Raising a lower bound with batches of operators: one C=C bond and two C–H σ bonds of the cation C=C[NH3+] with its C1–H4 and C1–H5 bonds stretched to 1.60 Å

The cation C₂H₆N⁺ (SMILES C=C[NH3+], with its heavy atoms numbered from the left), with its C1–H4 and C1–H5 bonds stretched from 1.08 to 1.60 Å. Bond lengths in Å: C1–C2 1.31. We keep 8 electrons in 8 delocalized RHF/cc-pVDZ orbitals, named by their main parts, and freeze the other 16. Filled in the mean field: 1 = σ(C1–C2), 2 = σ(C1–C2) − σ(C1–H4) − σ(C1–H5), 3 = σ(C1–H4) − σ(C1–H5), 4 = π(C1–C2). Empty: 5 = σ*(C1–H4) + σ*(C1–H5), 6 = π*(C1–C2), 7 = σ*(C1–H4) − σ*(C1–H5), 8 = σ*(C1–C2).

Let a_p and b_p remove an up and a down electron from orbital p, and E_pq = a_p†a_q + b_p†b_q. Then H = Σ h_pq E_pq + ½ Σ (pq|rs) (E_pq E_rs − δ_qr E_ps) is defined by these rounded integrals, with h_pq = h_qp and (pq|rs) = (qp|rs) = (rs|pq). Any others are set to zero. That can drop small repulsion integrals. With that and the rounding, this H is only a model of the active space. Energies are in millihartree.
h11 = −4359, h22 = −3474, h33 = −3164, h44 = −3354, h55 = −2752, h66 = −3216, h77 = −2972, h88 = −3016, h12 = −185, h13 = 14, h15 = −137, h17 = −4, h18 = −217, h23 = −11, h25 = 523, h27 = −1, h28 = −61, h35 = 2, h37 = −600, h38 = 24, h46 = −298, h57 = −28, h58 = −19, h78 = 8
(11|11) = 687, (11|22) = 433, (11|33) = 387, (11|44) = 511, (11|55) = 347, (11|66) = 514, (11|77) = 438, (11|88) = 650, (22|22) = 477, (22|33) = 418, (22|44) = 357, (22|55) = 431, (22|66) = 404, (22|77) = 434, (22|88) = 436, (33|33) = 418, (33|44) = 320, (33|55) = 407, (33|66) = 352, (33|77) = 430, (33|88) = 376, (44|44) = 468, (44|55) = 297, (44|66) = 469, (44|77) = 347, (44|88) = 507, (55|55) = 444, (55|66) = 343, (55|77) = 429, (55|88) = 352, (66|66) = 507, (66|77) = 388, (66|88) = 529, (77|77) = 475, (77|88) = 430, (88|88) = 666
(12|12) = 68, (13|13) = 42, (14|14) = 75, (15|15) = 19, (16|16) = 36, (17|17) = 41, (18|18) = 114, (23|23) = 90, (24|24) = 16, (25|25) = 100, (26|26) = 30, (27|27) = 39, (28|28) = 50, (35|35) = 79, (37|37) = 112, (38|38) = 14, (46|46) = 135, (48|48) = 28, (56|56) = 25, (57|57) = 122, (58|58) = 21, (67|67) = 12, (68|68) = 39, (78|78) = 24
(11|12) = 105, (11|18) = 32, (11|25) = −104, (11|28) = −21, (11|37) = 139, (11|46) = 24, (11|58) = 32, (22|12) = −24, (22|15) = 33, (22|18) = 36, (22|25) = −84, (22|28) = 48, (22|37) = 60, (22|46) = 81, (22|58) = −29, (33|12) = −27, (33|15) = 21, (33|18) = 51, (33|25) = −26, (33|28) = 28, (33|37) = 37, (33|46) = 72, (33|58) = −17, (44|12) = 61, (44|25) = −78, (44|28) = −25, (44|37) = 93, (44|46) = −20, (44|58) = 26, (55|12) = −41, (55|15) = 25, (55|18) = 41, (55|25) = −29, (55|28) = 44, (55|46) = 81, (55|58) = −34, (66|12) = 35, (66|15) = 26, (66|18) = 16, (66|25) = −104, (66|37) = 108, (66|46) = 16, (66|58) = 14, (77|12) = −17, (77|15) = 29, (77|18) = 75, (77|25) = −44, (77|28) = 33, (77|37) = 63, (77|46) = 87, (77|58) = −15, (88|12) = 93, (88|18) = 14, (88|25) = −115, (88|28) = −17, (88|37) = 135, (88|58) = 27
(12|15) = −22, (12|18) = −27, (12|28) = −36, (12|37) = 15, (12|46) = −49, (12|58) = 27, (13|17) = 35, (13|23) = −43, (13|35) = −15, (13|38) = 18, (13|57) = 46, (13|78) = 23, (14|16) = 18, (14|26) = −31, (14|56) = 27, (14|68) = 48, (15|18) = 27, (15|25) = −30, (15|28) = 22, (15|37) = 27, (15|46) = 37, (16|24) = −16, (16|26) = −15, (16|45) = 16, (16|48) = 27, (16|56) = 20, (17|23) = −18, (17|27) = −13, (17|38) = 19, (17|57) = 18, (17|78) = 28, (18|25) = −15, (18|28) = 49, (18|37) = 39, (18|46) = 90, (18|58) = −15, (23|27) = −20, (23|35) = 54, (23|38) = −12, (23|57) = −95, (25|28) = −26, (25|37) = −86, (25|46) = −34, (26|45) = −13, (26|56) = −25, (26|68) = −15, (27|35) = −51, (27|57) = 36, (28|46) = 55, (28|58) = −28, (35|57) = −76, (37|46) = 33, (38|57) = 16, (38|78) = 16, (45|56) = 14, (46|58) = −25, (56|68) = 14

E₀ is the lowest energy of this finite-basis H for 8 electrons with total spin 0. ⟨H⟩ is linear in the moments γ_pq = ⟨E_pq⟩ and Γ(pq|rs) = ⟨E_pq E_rs⟩ − δ_qr γ_ps, the spin-free one- and two-electron reduced density matrices (RDMs). As H is real, we can take the state to be real, with γ_pq = γ_qp and Γ(pq|rs) = Γ(rs|pq) = Γ(qp|sr). Minimizing ⟨H⟩ over all values of the moments that meet a chosen set of necessary conditions is a semidefinite program, and gives a lower bound (the variational 2-RDM method, or bootstrap).

Our operators are the excitations E_pq, the triplet excitations M_pq = √6 b_p†a_q, the singlet pairs S_pq = b_q a_p + b_p a_q, the triplet pairs T_pq = √6 a_q a_p, the hole pairs S† and T†, and c_p = √2 a_p and c†. The square roots only clear fractions. Averaging a state over all directions of its spin leaves γ and Γ unchanged, so we always do so, for trial states too. Then γ and Γ determine the averages of our operators' products.

The N-representability conditions that we impose are:
- Sum rules, two for the number of electrons and one for the total spin: Σ γ_pp = 8, Σ_r Γ(pq|rr) = 7γ_pq and Σ_r Γ(pr|rq) = −2γ_pq.
- Box bounds: 0 ≤ γ_pp ≤ 2, 0 ≤ Γ(pp|qq) ≤ 4, and any other γ is within ±1 and Γ within ±2.
- ⟨A†A⟩ ≥ 0 for each single operator A above.
- The square O†O has ⟨O†O⟩ ≥ 0 for every real combination O of the operators in a chosen basis, so that their moment matrix ⟨A†B⟩ is positive semidefinite. It has a block for each type of operator, and the constant 1 counts as type E. Complete blocks give the P (S, T), Q (S†, T†) and G (E, M) conditions.

This H is small enough to diagonalize, so we do that first. To make a trial state, we take the main kets of the exact lowest state, and optimize and round their amplitudes. This trial state, which we don't normalize, gives an upper bound. In its kets, pq creates the singlet pair a_p†b_q† + a_q†b_p†, and pp creates a_p†b_p†.
ψ = 100|11 22 33 44⟩ − 16|11 22 33 66⟩ − 11|11 22 44 77⟩ − 10|11 22 44 55⟩ − 10|11 33 44 55⟩ − 7|11 23 44 57⟩ − 4|11 33 44 77⟩ − 4|22 33 44 88⟩ + 3|11 25 33 44⟩ + 3|11 44 55 77⟩ − 2|11 22 37 46⟩ − 2|11 22 38 44⟩ + 2|11 22 55 66⟩ + 2|11 22 66 77⟩ − 2|11 24 33 56⟩ − 2|11 28 33 46⟩ − 2|11 33 44 66⟩ − 2|11 33 44 88⟩ + 2|11 33 55 66⟩ − 2|12 33 44 55⟩ + 2|12 33 44 88⟩ + 2|14 22 33 56⟩ + 2|14 22 33 68⟩ − 2|15 22 37 44⟩ − 2|18 22 33 46⟩ − 2|22 33 44 66⟩ − 2|22 33 44 77⟩ − |11 22 33 88⟩ + |11 23 57 66⟩ + |11 25 37 44⟩ − |11 25 44 77⟩ + |11 33 44 58⟩ − |12 33 44 77⟩ + |13 22 44 78⟩ + |15 22 33 44⟩ − |15 28 33 44⟩ − |22 33 44 58⟩ + |22 33 66 88⟩
Its energy is U ≈ −17645.582, and its correlation energy, counted from its first ket, is 116. The orbitals hold 1.99, 1.95, 1.93, 1.94, 0.07, 0.06, 0.05 and 0.01 electrons. By the gap we mean U minus the lower bound, and by a gain or loss a rise or fall of the lower bound. We also solve with complete blocks beforehand, and use that bound and E₀ to judge our progress and decide when to stop.

We start from the 196 operators that come nearest to annihilating ψ, and add 9 by a quick search that, after each solve, takes the candidate with the highest estimated gain per operator. That gives this basis:
Block E: all but the constant, E11, E22, E33, E44, E51, E53, E54, E62, E63, E71, E72, E74, E81, E82, E83 and E84
Block M: all but M51, M53, M54, M61, M62, M63, M64, M71, M72, M73, M74, M82, M83 and M84
Block S: all but S11, S12, S13, S14, S23, S24, S33, S34 and S44
Block S†: all but S56†, S57†, S58†, S66†, S67†, S68†, S78† and S88†
Block T: all but T12, T13, T14, T23, T24 and T34
Block T†: all but T56†, T57†, T58†, T67†, T68† and T78†
Block c: c5, c6, c7, c8
Block c†: c1†, c2†, c3†, c4†
The bound is then −18013.

For a large molecule, one solve for each operator is too slow, so here we add batches of up to 9. A candidate is an operator or small group that would give its block a negative eigenvalue at the minimizer, and its square is that of the lowest eigenvector. In each round we shortlist up to 80 candidates, by cheap estimates that use ψ. Choices are made before rounding, and ties or very near ties are broken arbitrarily. Gains, losses and computed bounds follow from the rounded gaps, so a very small gain or loss shows as zero. Moments, matrix entries, weights and other diagnostics are each rounded from unrounded values, so they can disagree in the last digits, or show as zero when small. Numbers are computed in floating point unless they are called proved. Proved bounds are rounded outwards, and the windows between them come from the printed numbers, as do percentages. By the minimizer we mean the optimal moments, taken near their analytic centre if they aren't unique.

If a square averages to −v at the minimizer, forcing it up to zero should raise the bound by about kv²/2, where k is its stiffness. A new operator often gains more than that, since it allows other squares too. One extra solve gives the stiffness of every square: 1/k = gᵀ(∇²Φ)⁻¹g, where g is the gradient of that average with respect to the independent moments, and Φ = −μ Σ log det is the interior-point solver's barrier, summed over the blocks and scalar inequalities, at the central path's point with μ = gap/200.

Candidates can overlap, if they push the minimizer the same way. With C_ij = g_iᵀ(∇²Φ)⁻¹g_j, the overlap of two is C_ij/√(C_ii C_jj), and a batch's joint estimate is the maximum of w·v − wᵀCw/2 over weights w ≥ 0. We fill batches in several ways: by violation per operator, by estimate per operator, by whatever adds most to the joint estimate per operator, and by estimate within each of the two most promising blocks, if that gives a full batch that is new. To offset the factors √6, we divide the violations in blocks M, T and T† by 3 before comparing them. We then solve again for each batch and keep the best. The gains of single candidates and pairs are shown only for comparison, and the pairs are mostly those with the lowest and highest overlaps.

The dual solution is a certificate: it writes ⟨H⟩ as the bound plus nonnegative terms, such as weighted squares. A term's slack is its value in ψ, so the slacks add up to the gap and show where the bound, or ψ, falls short. In a tight certificate, an operator's square can therefore have a large weight only if the operator nearly annihilates ψ. A certificate's split into squares isn't unique, so squares that we quote in different places can come from different splits.

Round 1. The gap is 367.
Terms with most slack, taking at most one from each block: the square of M37 + 0.59 M44 + 0.56 M55 + 0.54 M66 + … with weight 45 has 70; 28(2 + Γ(48|48)) has 55; the square of E18 + 0.78 E46 + 0.6 E64 + 0.58 E28 + … with weight 139 has 51.
The off-diagonal moments that lower the minimizer's energy most, relative to ψ, are Γ(22|46) = −0.96 (0.00 in ψ; coefficient 162 in ⟨H⟩, counting every term with this moment), Γ(33|46) = −1.05 (0.00 in ψ; coefficient 144 in ⟨H⟩) and Γ(27|35) = 0.80 (0.11 in ψ; coefficient −102 in ⟨H⟩).
The candidates in any of the batches:
add | lowest eigenvector of the enlarged matrix | eigenvalue −v | eigenvector's square in ψ | k | kv²/2 | gain
E62 | 0.7 E45 − 0.4 E62 + 0.4 E42 − 0.3 E26 + … | −0.37 | 0.36 | 97 | 7 | 15
E82 | 0.6 E28 + 0.5 E15 + 0.3 E82 + 0.3 E18 + … | −0.14 | 0.14 | 420 | 4 | 17
E83 | 0.8 E38 + 0.6 E83 + 0.1 E17 + 0.07 E88 + … | −1.4 | 0.62 | 100 | 98 | 30
E84 | 0.8 E48 + 0.6 E84 + 0.2 E86 + 0.1 E16 + … | −1.4 | 0.61 | 240 | 235 | 57
M53 | 0.6 M27 − 0.6 M35 + 0.4 M53 + 0.2 M58 + … | −0.85 | 0.58 | 15 | 5 | 19
M61 | 0.6 M45 + 0.5 M48 + 0.3 M41 − 0.3 M61 + … | −0.35 | 0.41 | 42 | 3 | 7
M62 | 0.6 M42 + 0.4 M26 + 0.4 M48 − 0.3 M62 + … | −0.48 | 0.58 | 11 | 1 | 5
M64 | 0.6 M46 − 0.5 M64 − 0.4 M25 − 0.3 M66 + … | −1.4 | 0.85 | 16 | 16 | 33
M72 | 0.8 M35 + 0.3 M72 + 0.2 M38 + 0.2 M17 + … | −0.32 | 0.43 | 20 | 1 | 4
M73 | 0.7 M25 − 0.4 M37 + 0.4 M73 − 0.3 M18 + … | −0.77 | 0.59 | 20 | 6 | 18
M82 | 0.8 M28 + 0.3 M18 − 0.2 M82 + 0.2 M32 + … | −0.29 | 0.33 | 26 | 1 | 9
M83 | 0.8 M38 − 0.6 M83 + 0.08 M33 − 0.08 M88 + … | −4.1 | 1.8 | 13 | 109 | 30
M84 | 0.8 M48 − 0.6 M84 − 0.2 M86 + 0.1 M16 + … | −4.1 | 1.8 | 35 | 294 | 54
S11 | 0.8 S88 + 0.3 S66 + 0.3 S77 + 0.2 S11 + … | −0.22 | 0.32 | 170 | 4 | 10
S12 | 0.6 S88 − 0.5 S66 + 0.3 S46 + 0.2 S12 + … | −0.083 | 0.13 | 97 | <1 | 1
S13 | 0.7 S78 + 0.5 S18 + 0.3 S13 + 0.2 S57 + … | −0.11 | 0.14 | 41 | <1 | 4
S14 | 0.6 S68 + 0.6 S56 + 0.4 S14 + 0.2 S16 + … | −0.27 | 0.23 | 110 | 4 | 9
S23 | 0.8 S57 − 0.5 S23 − 0.1 S35 + 0.09 S27 + … | −0.67 | 0.29 | 130 | 29 | 53
S24 | 0.7 S56 − 0.5 S26 − 0.4 S24 + 0.2 S48 + … | −0.33 | 0.25 | 32 | 2 | 8
S33 | 0.8 S88 + 0.6 S33 + 0.2 S55 + 0.2 S77 + … | −2.8 | 1.1 | 31 | 122 | 42
S34 | 0.7 S36 + 0.4 S48 + 0.4 S47 + 0.3 S34 + … | −0.13 | 0.19 | 51 | <1 | 3
S44 | 0.7 S88 + 0.6 S44 + 0.3 S66 + 0.1 S46 + … | −3.1 | 1.2 | 60 | 288 | 69
S57† | 0.8 S23† − 0.5 S57† − 0.2 S13† + 0.1 S35† + … | −0.73 | 0.27 | 25 | 7 | 56
S66† | 0.7 S44† − 0.5 S46† + 0.4 S66† + 0.3 S22† + … | −1.0 | 0.42 | 50 | 25 | 37
S88† | 0.6 S88† + 0.6 S44† + 0.5 S33† + 0.1 S11† + … | −4.0 | 1.4 | 38 | 304 | 99
Some pairs of them:
one | other | overlap | gain from both
E83 | M83 | 0.84 | 32
M73 | S33 | 0.06 | 54
M83 | S33 | 0.89 | 44
S14 | S66† | −0.31 | 55
The batches:
filled by | candidates | sum of estimates | joint estimate | gain
most violated | S88†; S44; S33; E83; E84; M83; M84; S66†; S57† | 1482 | 513 | 212
highest estimates | S88†; M84; S44; E84; S33; M83; E83; S23; S66† | 1504 | 536 | 209
best joint estimate | S88†; M84; S23; S44; E82; E62; S14; S33; E84 | 1287 | 562 | 214
block S only | S44; S33; S23; S14; S11; S24; S34; S12; S13 | 449 | 438 | 222
block M only | M84; M83; M64; M73; M53; M61; M62; M82; M72 | 436 | 405 | 194
We keep S11, S12, S13, S14, S23, S24, S33, S34 and S44. The new certificate has S11 in the square of S88 + 0.42 S58 + 0.29 S66 + 0.22 S11 + …, with weight 110, and its cross terms with S11 supply 96 of the coefficient 114 of Γ(18|18) in ⟨H⟩.

Round 2. The gap is 145.4.
The candidates in any of the batches:
add | eigenvector | −v | in ψ | k | kv²/2 | gain
1 | 0.6 E46 + 0.3 E37 + 0.3 E38 + 0.3 + … | −0.10 | 0.13 | 550 | 2.8 | 6.2
E11 | 0.6 E46 + 0.4 E37 + 0.3 E38 + 0.2 E11 + … | −0.11 | 0.15 | 440 | 2.7 | 5.8
E22 | 0.7 E46 + 0.3 E38 + 0.3 E64 + 0.2 E22 + … | −0.12 | 0.18 | 330 | 2.4 | 7.0
E33, E44 | 0.5 E33 − 0.4 E44 + 0.4 E46 + 0.3 E28 + … | −0.32 | 0.077 | 240 | 12 | 32.2
E51 | 0.7 E28 + 0.4 E37 + 0.3 E18 + 0.2 E51 + … | −0.091 | 0.11 | 510 | 2.1 | 9.4
E54 | 0.7 E26 − 0.4 E16 − 0.4 E56 − 0.3 E54 + … | −0.12 | 0.13 | 290 | 2.1 | 5.2
E62 | 0.6 E45 + 0.4 E42 − 0.3 E26 − 0.3 E62 + … | −0.13 | 0.14 | 250 | 2.1 | 5.1
E71 | 0.8 E38 + 0.4 E17 − 0.3 E35 + 0.2 E71 + … | −0.080 | 0.084 | 340 | 1.1 | 3.7
E81 | 0.6 E18 + 0.5 E46 + 0.3 E28 + 0.2 E81 + … | −0.085 | 0.077 | 1100 | 4.0 | 16.9
E82 | 0.7 E15 + 0.4 E46 + 0.3 E28 + 0.2 E82 + … | −0.12 | 0.10 | 440 | 3.2 | 13.2
M64 | 0.5 M46 + 0.4 M15 − 0.4 M25 − 0.3 M64 + … | −0.37 | 0.25 | 58 | 4.0 | 8.1
S57† | 0.9 S23† + 0.3 S35† − 0.3 S57† − 0.2 S27† + … | −0.14 | 0.034 | 830 | 8.1 | 11.0
S66† | 0.7 S44† − 0.6 S46† + 0.3 S66† + 0.3 S11† + … | −0.31 | 0.11 | 280 | 13 | 16.8
S68† | 0.7 S14† − 0.5 S48† + 0.3 S24† + 0.2 S68† + … | −0.080 | 0.064 | 1400 | 4.5 | 5.3
S88† | 0.8 S11† + 0.3 S22† + 0.3 S12† + 0.2 S88† + … | −0.11 | 0.085 | 840 | 5.1 | 6.0
Some pairs of them:
one | other | overlap | gain from both
1 | E11 | 0.95 | 20.4
1 | E22 | 0.89 | 10.4
E11 | E82 | 0.02 | 18.6
E51 | S88† | −0.15 | 17.6
The batches:
filled by | candidates | sum of estimates | joint estimate | gain
most violated | S66†; E33, E44; S57†; E62; E22; M64; E54; E82 | 46.9 | 36 | 71.5
highest estimates | S66†; S57†; E33, E44; S88†; S68†; E81; M64; E82 | 53.9 | 44 | 80.2
best joint estimate | S66†; S57†; S88†; E81; E33, E44; M64; E82; E71 | 50.5 | 44 | 81.6
block E only | E33, E44; E81; E82; 1; E11; E22; E54; E51 | 31.3 | 22 | 86.6
We keep the constant, E11, E22, E33, E44, E51, E54, E81 and E82. The sum E44 + E66 counts the electrons in π(C1–C2) and π*(C1–C2) together, and that number fluctuates much less than its parts: its variance is 0.0033 in ψ, against 0.11 for E44 alone. The new certificate has E44 in the square of E44 + 0.99 E66 + 0.96 E33 − 5.16 + …, with weight 53.

Round 3. The gap is 58.8.
Slack in each block or other part of the certificate, leaving out any that rounds to zero: E 25, M 9, S 19, S† 5, T† 1.
Terms with most slack: the square of E18 + 0.86 E46 + 0.73 E28 − 0.51 + … with weight 133 has 8; the square of S66 + 0.82 S88 + 0.68 S57 + 0.63 S77 + … with weight 39 has 5; the square of M66 + 0.93 M11 − 0.75 M12 − 0.71 M78 + … with weight 16 has 2.0.
Off the diagonal, the energy is lowered most by Γ(11|37) = −0.04 (0.01 in ψ; coefficient 278 in ⟨H⟩), Γ(28|46) = −0.18 (−0.07 in ψ; coefficient 110 in ⟨H⟩) and Γ(25|37) = 0.23 (0.17 in ψ; coefficient −172 in ⟨H⟩).
The candidates in any of the batches:
add | eigenvector | −v | in ψ | k | kv²/2 | gain
E53 | 0.6 E35 − 0.6 E27 − 0.4 E17 + 0.2 E53 + … | −0.050 | 0.019 | 940 | 1.2 | 4.8
E62 | 0.6 E26 − 0.4 E45 − 0.4 E48 + 0.2 E62 + … | −0.042 | 0.055 | 940 | 0.8 | 2.7
E71 | 0.7 E38 + 0.7 E17 − 0.2 E35 + 0.1 E71 + … | −0.032 | 0.031 | 1700 | 0.9 | 2.7
E83 | 0.8 E17 + 0.3 E27 + 0.2 E88 + 0.1 E83 + … | −0.024 | 0.027 | 1200 | 0.3 | 1.3
M64 | 0.6 M46 − 0.6 M25 + 0.3 M15 − 0.2 M64 + … | −0.19 | 0.069 | 68 | 1.2 | 3.5
M73 | 0.5 M37 − 0.5 M25 + 0.5 M18 − 0.2 M73 + … | −0.12 | 0.058 | 140 | 1.0 | 3.1
S57† | 0.8 S23† + 0.4 S35† − 0.3 S27† − 0.2 S57† + … | −0.049 | 0.012 | 1400 | 1.7 | 2.8
S66† | 0.6 S44† + 0.6 S22† + 0.5 S11† + 0.2 S66† + … | −0.092 | 0.028 | 170 | 0.7 | 1.9
S68† | 0.9 S14† − 0.3 S26† + 0.1 S68† − 0.09 S45† + … | −0.015 | 0.014 | 1500 | 0.2 | 0.5
S88† | 0.9 S11† + 0.3 S12† + 0.3 S22† + 0.09 S88† + … | −0.029 | 0.031 | 2000 | 0.8 | 1.2
Some pairs of them:
one | other | overlap | gain from both
E53 | S57† | 0.22 | 5.2
E71 | E83 | 0.31 | 3.7
E71 | M73 | 0.12 | 5.0
S68† | S88† | −0.11 | 1.9
The batches:
filled by | candidates | sum of estimates | joint estimate | gain
most violated | S66†; M64; E53; S57†; E62; M73; E71; S88†; E83 | 8.6 | 6.9 | 19.7
highest estimates | S57†; M64; E53; M73; E71; E62; S88†; S66†; E83 | 8.6 | 6.9 | 19.7
best joint estimate | S57†; M64; S66†; E71; E62; S88†; M73; E53; S68† | 8.5 | 7.1 | 19.4
We keep E53, E62, E71, E83, M64, M73, S57†, S66† and S88†.

Round 4. The gap is 39.1.
Slack by part: E 22.1, M 6.3, S 7.0, S† 3.0, T 0.4, T† 0.3.
Off the diagonal, the energy is lowered most by Γ(11|37) = −0.04 (0.01 in ψ; coefficient 278 in ⟨H⟩), γ25 = 0.039 (0.051 in ψ; coefficient 1046 in ⟨H⟩), Γ(25|37) = 0.24 (0.17 in ψ; coefficient −172 in ⟨H⟩) and Γ(28|46) = −0.15 (−0.07 in ψ; coefficient 110 in ⟨H⟩).
The candidates in any of the batches:
add | eigenvector | −v | in ψ | k | kv²/2 | gain
E72 | 0.7 E35 − 0.5 E27 + 0.4 E17 − 0.1 E72 + … | −0.017 | 0.0053 | 2500 | 0.4 | 1.7
E84 | 0.7 E48 − 0.4 E26 + 0.4 E16 + 0.07 E84 + … | −0.0079 | 0.017 | 8100 | 0.3 | 0.7
M51 | 0.4 M28 − 0.4 M25 + 0.4 M46 − 0.04 M51 + … | −0.0073 | 0.024 | 830 | <0.1 | 0.2
M53, M71, M72 | 0.5 M35 − 0.5 M27 + 0.4 M38 + 0.4 M17 + … | −0.057 | 0.035 | 220 | 0.4 | 1.0
M53, M72 | 0.6 M35 − 0.6 M27 + 0.3 M38 + 0.2 M18 + … | −0.028 | 0.024 | 230 | 0.1 | 0.3
M62 | 0.7 M48 − 0.5 M16 − 0.4 M45 − 0.06 M62 + … | −0.0089 | 0.021 | 380 | <0.1 | 0.0
M63 | 0.8 M68 + 0.2 M86 + 0.2 M14 + 0.04 M63 + … | −0.0054 | 0.020 | 1000 | <0.1 | 0.1
M82 | 0.6 M25 − 0.5 M18 − 0.4 M28 + 0.07 M82 + … | −0.021 | 0.028 | 1100 | 0.2 | 0.8
M83 | 0.5 M33 − 0.5 M88 + 0.5 M22 − 0.04 M83 + … | −0.0061 | 0.019 | 530 | <0.1 | 0.1
M84 | 0.8 M16 + 0.3 M24 + 0.3 M48 − 0.07 M84 + … | −0.0082 | 0.030 | 570 | <0.1 | 0.0
S56† | 0.9 S14† − 0.3 S26† − 0.2 S24† + 0.1 S56† + … | −0.0092 | 0.019 | 1100 | <0.1 | 0.1
S58† | 0.8 S22† − 0.4 S12† + 0.3 S35† − 0.1 S58† + … | −0.018 | 0.026 | 890 | 0.1 | 0.4
S68† | 0.9 S14† − 0.3 S26† + 0.2 S24† + 0.1 S68† + … | −0.015 | 0.011 | 1900 | 0.2 | 0.3
S78† | 0.7 S13† − 0.5 S23† − 0.2 S37† + 0.09 S78† + … | −0.0075 | 0.012 | 2800 | 0.1 | 0.2
Some pairs of them:
one | other | overlap | gain from both
E84 | S78† | 0.02 | 0.9
M83 | S58† | −0.14 | 0.6
M84 | S68† | 0.41 | 0.3
S56† | S68† | 0.49 | 0.6
The batches:
filled by | candidates | sum of estimates | joint estimate | gain
most violated | S58†; E72; S68†; S56†; E84; S78†; M82; M53, M72 | 1.4 | 1.2 | 4.6
highest estimates | E72; E84; M82; S68†; S58†; M53, M71, M72; S78† | 1.7 | 1.5 | 4.7
best joint estimate | E72; E84; M82; S68†; M53, M71, M72; S78†; S58† | 1.7 | 1.5 | 4.7
block M only | M82; M53, M71, M72; M51; M84; M63; M62; M83 | 0.6 | 0.6 | 2.4
We keep E72, E84, M53, M71, M72, M82, S58†, S68† and S78†.

With 36 operators added, the bound is −17680.0 and the gap is 34.4. We stop here, because little is left to gain in this way.

To judge what completing one block would gain, we can add up kv²/2 over the negative eigenvectors that it would have at the last minimizer:
block | lowest eigenvalue | Σ kv²/2 | gain
E | −0.0020 | <0.1 | 0.2
M | −0.017 | 0.2 | 0.9
S† | −0.011 | 0.1 | 0.4
T | −0.0058 | <0.1 | 0.3
T† | −0.0052 | <0.1 | 0.1
Completing every block, which gives all of P, Q and G, would leave a gap of 32.9. Adding the T1 and T2 conditions as well, ⟨O†O + OO†⟩ ≥ 0 for every cubic O, would leave 8.68.

Call an orbital full if it holds over 1.5 electrons in ψ, empty if under 0.5, and otherwise half-full. This is what the bound loses when a whole class of operators is taken out of the basis, leaving aside the constant and any linear operators:
block | takes electrons from | puts them into | operators | loss
E | full | full | 16 | 47.0
E | empty | full | 16 | 801
E | full | empty | 14 | 715
E | empty | empty | 16 | 42.0
M | full | full | 16 | 2.6
M | empty | full | 16 | 7.2
M | full | empty | 8 | 7.0
M | empty | empty | 16 | 3.1
S | full, full | – | 10 | 4.8
S | empty, full | – | 16 | 1.9
S | empty, empty | – | 10 | 5.3
S† | – | full, full | 10 | 4.1
S† | – | empty, full | 16 | 1.4
S† | – | empty, empty | 8 | 3.9
T | empty, full | – | 16 | 0.3
T | empty, empty | – | 6 | 0.0
T† | – | full, full | 6 | 0.0
T† | – | empty, full | 16 | 0.1

The sum-of-squares certificate for the conditions that we chose, rounded to rational numbers and verified in exact arithmetic, proves E₀ ≥ −17680.0. These are some of its main squares:
weight | operator | slack
344 | E18 + 0.35 E28 + 0.31 E46 + 0.33 + … | 3.8
216 | E55 + 0.94 E33 + 0.86 E77 − 4.34 + … | 2.4
116 | E46 − 0.37 E44 − 0.36 E25 + 0.68 + … | 1.8
112 | E35 − 0.71 E27 − 0.52 E57 + 0.45 E23 + … | 0.8
84 | E37 − 0.93 E25 + 0.4 E66 − 0.69 + … | 1.9
35 | M55 + 0.91 M77 + 0.65 M33 − 0.61 M58 + … | 0.9
Since E18 takes an electron from the nearly empty σ*(C1–C2), it nearly annihilates ψ, and its square averages to only 0.011 there.
Since E46 puts an electron into the nearly full π(C1–C2), it nearly annihilates ψ, and its square averages to only 0.063 there.

With the trial state, we have proved −17680.0 ≤ E₀ ≤ −17645.5, a window of 34.5, or 30% of ψ's correlation energy. Our earlier diagonalization gave E₀ ≈ −17653.6, so the lower bound is off by 26.4 and the upper by 8.1.